Two-dimensional H in a harmonic well and in an electric field of 0.2, odd in x: a moment bootstrap for the energy, and which identities to add

An electron moves in the xz plane at distance r from a nucleus of charge 1 fixed at the origin. A harmonic trap centred on the origin has frequency 0.4 along z and 0 across. An electric field of 0.2 is parallel to z. E is the lowest level that is odd in x. In atomic units
  H = −∇²/2 + V, with V = −1/r + z/5 + 2z²/25.
A large variational calculation gives E ≈ −0.193279 (computed). The task is to prove a lower bound without a basis set.

The configurations are |z| ≤ r. The lowest state is unique and has no nodes beyond those that its symmetry forces, so it is χ times a function of r and z, where χ = x. As ∇²χ = 0, ∇²(χf) = χΔf, where Δf = ∇²f + 2∇χ·∇f/χ. Then
  |∇r|² = 1, |∇z|² = 1, ∇r·∇z = z/r, Δr = 3/r, Δz = 0.

Let ψ be the lowest state, ⟨X⟩ the mean of X with weight |ψ|², and g = ∇ ln(ψ/χ). For any function f, ⟨f(H − E)⟩ = 0, which after integrating by parts reads
  ⟨f|g|²/2 + f(V − E) − Δf/4⟩ = 0.
For any vector field Y, integrating by parts gives
  ⟨Y·g + div Y/2⟩ = 0,
where div includes the weight |χ|², so that div(h∇v) = ∇h·∇v + hΔv. Here Y and ∇f must stay bounded near the charges, have no jumps, and grow at most like a power, so that no boundary term is left. The bootstrap keeps a few of these identities, forgets that they come from a wave function, and allows any probability distribution of the configuration and of g that satisfies them. The bound is the lowest energy of any allowed distribution. An identity that this distribution already satisfies can't improve it alone. One that it violates may not either, if other distributions tie with it. To prove a bound, add the identities with multipliers, so that f and Y become sums, and κ multiplies the virial theorem, ⟨|g|²/2 − V′/2⟩ = 0, where V′ is the derivative of V with respect to a dilation, which multiplies each term by its degree in length. Completing the square in g gives
  ⟨f(V − E) − κV′/2 − Δf/4 + div Y/2 − |Y|²/(2(f + κ))⟩ ≤ 0, provided that f ≥ 0 and f + κ ≥ 0.
So if the function in these brackets is nowhere negative with E₀ in place of E, then (E − E₀)⟨f⟩ ≥ 0, and E ≥ E₀. “Proved” means that this was verified rigorously for all configurations by Bernstein subdivision. Proved bounds are rounded down, and the gaps and their percentages come from the bounds and E as printed. Limits are for ε → 0⁺, and a vanishing probability can still add to a mean that is large there. The distributions are rounded, so they meet even the kept identities only to within about 3% of their terms.

Each round scans a list of 28 simple identities for single additions, taking each f with its matching Y. It also looks for groups, by adding all the identities up to some degree and, if they gain, dropping the least useful in turn. It sets aside additions that gain too little, are numerically doubtful, or would bring more than 6 new identities or 17 in all. Of the rest it keeps the one with the largest estimate of ln(old gap/new gap)/(n + 1), even if another has a better bound. Here n is the number of identities added, and the gap is to the computed E. Any other additions shown are picked afterwards, and only if their bounds are worse and don't nearly tie. The tests on the distributions also come afterwards, and play no part in the choice.

Start with (1) and (2):
  (1) f = 1: ⟨|g|²⟩/2 − ⟨1/r⟩ + ⟨z⟩/5 + 2⟨z²⟩/25 − E = 0.
  (2) Y = ∇r: ⟨∇r·g⟩ + 3⟨1/r⟩/2 = 0.
With f = 1 and Y = 0.67∇r, E ≥ −0.35 is proved, which leaves a gap of 0.16 to the computed E.
The allowed distribution with the lowest energy is about this one (computed), which no wave function has:
  probability 1 at r = 4.5, z = −1.2 (at 105° to +z), with g = −0.67∇r
  probability 0.22ε at r = ε, z = 0 (at the origin, at 90° to +z), with g = −0.67∇r

Round 1. Some of the candidate identities, tested on this distribution with E = −0.35:
  (3) Y = z∇z: ⟨z∇z·g⟩ + 1/2 = 0.
    Here the left side is −0.214 + 0.500 ≈ 0.286.
  (4) Y = ∇z: ⟨∇z·g⟩ = 0.
    Here the left side is 0.179.
  (5) f = r: ⟨r|g|²⟩/2 − 3⟨1/r⟩/4 − 1 + ⟨rz⟩/5 + 2⟨rz²⟩/25 − E⟨r⟩ = 0.
    Here the left side is 1.01 − 0.33 − 1.00 − 1.08 + 0.52 + 1.58 ≈ 0.70.
  (6) Y = r∇r: ⟨r∇r·g⟩ + 2 = 0.
    Here the left side is −3.02 + 2.00 ≈ −1.02.
Adding identities to those kept so far would give (computed):
  (3): no gain (meaning under about 1% of what is left to gain)
  (4): no gain
  (3) and (4): E ≥ −0.275
  (5) and (6): no gain
Keep (3) and (4). With f = 1 and Y = 0.683∇r + (0.26 + 0.17z)∇z, E ≥ −0.275 is proved, which leaves a gap of 0.082.

Round 2. Some of the candidate identities:
  (7) Y = z∇r: ⟨z∇r·g⟩ + 2⟨z/r⟩ = 0.
  (8) f = z²: ⟨z²|g|²⟩/2 − 1/2 − ⟨z²/r⟩ + ⟨z³⟩/5 + 2⟨z⁴⟩/25 − E⟨z²⟩ = 0.
  (9) Y = z²∇r: ⟨z²∇r·g⟩ + 5⟨z²/r⟩/2 = 0.
  (10) The virial theorem, from ⟨[H, G]⟩ = 0 for the generator G of dilations: ⟨|g|²⟩/2 − ⟨1/r⟩/2 − ⟨z⟩/10 − 2⟨z²⟩/25 = 0.
  (11) Y = z²∇z: ⟨z²∇z·g⟩ + ⟨z⟩ = 0.
Adding identities to those kept so far would give (computed):
  (5) and (6): E ≥ −0.263
  (10): no gain
  (7), (8), (9) and (11): E ≥ −0.205
Keep (7), (8), (9) and (11). Leaving one of them out would give, for example (computed):
  (7), (8) and (9) alone: E ≥ −0.224
  (7), (8) and (11) alone: E ≥ −0.254
With f = 1 + 0.054z² and Y = (0.671 + 0.13z + 0.097z²)∇r + (0.3664 + 0.2315z − 0.021z²)∇z, E ≥ −0.2054 is proved, which leaves a gap of 0.012.

Round 3. Some of the candidate identities:
  (12) f = rz: ⟨rz|g|²⟩/2 − 5⟨z/r⟩/4 − ⟨z⟩ + ⟨rz²⟩/5 + 2⟨rz³⟩/25 − E⟨rz⟩ = 0.
  (13) Y = rz∇r: ⟨rz∇r·g⟩ + 5⟨z⟩/2 = 0.
  (14) Y = rz∇z: ⟨rz∇z·g⟩ + ⟨r⟩/2 + ⟨z²/r⟩/2 = 0.
  (15) f = r²: ⟨r²|g|²⟩/2 − 2 − ⟨r⟩ + ⟨r²z⟩/5 + 2⟨r²z²⟩/25 − E⟨r²⟩ = 0.
  (16) Y = r²∇z: ⟨r²∇z·g⟩ + ⟨z⟩ = 0.
  (17) f = z: ⟨z|g|²⟩/2 − ⟨z/r⟩ + ⟨z²⟩/5 + 2⟨z³⟩/25 − E⟨z⟩ = 0.
Adding identities to those kept so far would give (computed):
  (5), (12), (13), (14), (15) and (16): E ≥ −0.1988
  (17): no gain
  (10): E ≥ −0.2041
Keep (5), (12), (13), (14), (15) and (16). Leaving one of them out would give, for example (computed):
  (5), (12), (13), (15) and (16) alone: E ≥ −0.2042
  (5), (12), (13), (14) and (15) alone: E ≥ −0.1996
With f = 1 − 0.035r + 0.0053r² − 0.008rz + 0.021z² and Y = (0.6492 + 0.096z − 0.013rz + 0.042z²)∇r + (0.339 + 0.1531z + 0.002r² + 0.02rz − 0.016z²)∇z, E ≥ −0.199 is proved, which leaves a gap of 0.0057.
One more round was tried, but did not end in a better proved bound.

With 14 identities, the gap is 3.7% of the first one.